Is there a gap in a qutrit chain with the moves 012 ↔ 102 and 201 ↔ 210?

Each site of an infinite chain has the states |0⟩, |1⟩, |2⟩, and H = Σhᵢ, where hᵢ acts on 3 consecutive sites as P₁ + P₂, with orthogonal projectors on
P₁: 2|012⟩ − |102⟩
P₂: |201⟩ + 2|210⟩
Bound Δ, the infimum of the positive spectrum over all finite defects and domain walls between zero-energy states.

All bounds are rounded outwards (lower ones down, upper ones up).

The moves conserve the counts N(1) and N(2). Up to period 3, the repeating patterns on which no term acts are 0, 1, 2, 01, 02, 12, 001, 002, 011, 022, 112 and 122.

Upper bounds. H maps a finite defect in such patterns only to other shapes and positions of it, and any positive level among these is at least Δ. A search of thousands of defects for low levels gave these examples:
- …000 1 222… and …000 10 222… form a closed class, which stays in place. On it 5H = [[4,−2], [−2,1]]. Here there is 1 zero mode, and the next level is 1.
- …222 001 222…, …222 010 222… and …222 100 222… form a closed class, which stays in place. On it 5H = [[4,−2,0], [−2,2,2], [0,2,4]]. Here there is 1 zero mode, and the next level is 4/5.
- …222 011 222…, …222 101 222… and …222 110 222… form a closed class, which stays in place. On it 5H = [[1,2,0], [2,8,−2], [0,−2,1]]. Here there is 1 zero mode, and the next level is 1/5.

On 4 sites, h₁+h₂ splits the strings on which it acts into connected classes:
0012 0102 (and 9 more with this spectrum): [[4,−2], [−2,1]]/5, eigenvalues 0, 1
2012 2102: [[1,0], [0,1]], eigenvalues 1 (×2)

On 5 sites, h₁+h₂+h₃ has these classes:
00012 00102 (and 33 more with this spectrum): [[4,−2], [−2,1]]/5, eigenvalues 0, 1
01201 01210 10201 10210: [[5,2,−2,0], [2,8,0,−2], [−2,0,2,2], [0,−2,2,5]]/5, eigenvalues 0, 1 (×2), 2
02012 02102 (and 5 more with this spectrum): [[1,0], [0,1]], eigenvalues 1 (×2)
20012 20102 21002: [[4,−2,0], [−2,2,2], [0,2,4]]/5, eigenvalues 0, 4/5, 6/5
20112 21012 21102: [[1,2,0], [2,8,−2], [0,−2,1]]/5, eigenvalues 0, 1/5, 9/5

Lower bounds. Let εₘ be the least nonzero level of m consecutive terms with open ends. Terms more than 2 apart commute, so their products are ≥ 0, and ‖h‖ ≤ 1. Squaring the block and adding its translates, as Knabe did, then gives Δ ≥ (mεₘ − 2²)/(m − 2), which no length below makes positive. A semidefinite program also finds a γ for which H² − γH splits into positive m-term pieces and positive distant products, so Δ ≥ γ.
m | largest matrix | εₘ ≥ | in the class of | unknowns in the program | γ | seconds
3 | 4 | 1/5 | 20112 | 13 | 0.199999 | 0.1
4 | 4 | 1/5 | 020112 | – | not run | 0.03
5 | 6 | 0.199999 | 0020112 | – | not run | 0.08
6 | 8 | 0.199999 | 00020112 | – | not run | 0.2

A short certificate, checked exactly, is M = (1/2){h₁,h₂} + (1/2){h₂,h₃} + {h₁,h₃} + ΣᵢΣ_P aᵢ(P) Pᵢ ≥ 0, where h = ΣP:
projector | a₁, a₂, a₃ | 1 − Σa
P₁ | 0, 0, 4/5 | 1/5
P₂ | 4/5, 0, 0 | 1/5
The anticommutators have total weight 1 at each distance up to 2, as in H², and farther terms commute and have products ≥ 0. So the translates of M add up to at most H² − (1/5)H, and Δ ≥ 1/5. On each class of connected states on which a term acts, M is
00012 00102 (and 13 more with this spectrum): [[16,−8], [−8,4]]/25, eigenvalues 0, 4/5
00120 01020 (and 25 more with this spectrum): [[0,0], [0,0]], eigenvalues 0 (×2)
01201 01210 10201 10210: [[8,16,−4,−8], [16,32,−8,−16], [−4,−8,2,4], [−8,−16,4,8]]/25, eigenvalues 0 (×3), 2
20012 20102 21002: [[16,−10,−4], [−10,10,10], [−4,10,16]]/25, eigenvalues 0, 12/25, 6/5
20112 21012 21102: [[4,16,−4], [16,64,−16], [−4,−16,4]]/25, eigenvalues 0 (×2), 72/25

The certificate meets the last defect's level, so Δ = 1/5 exactly.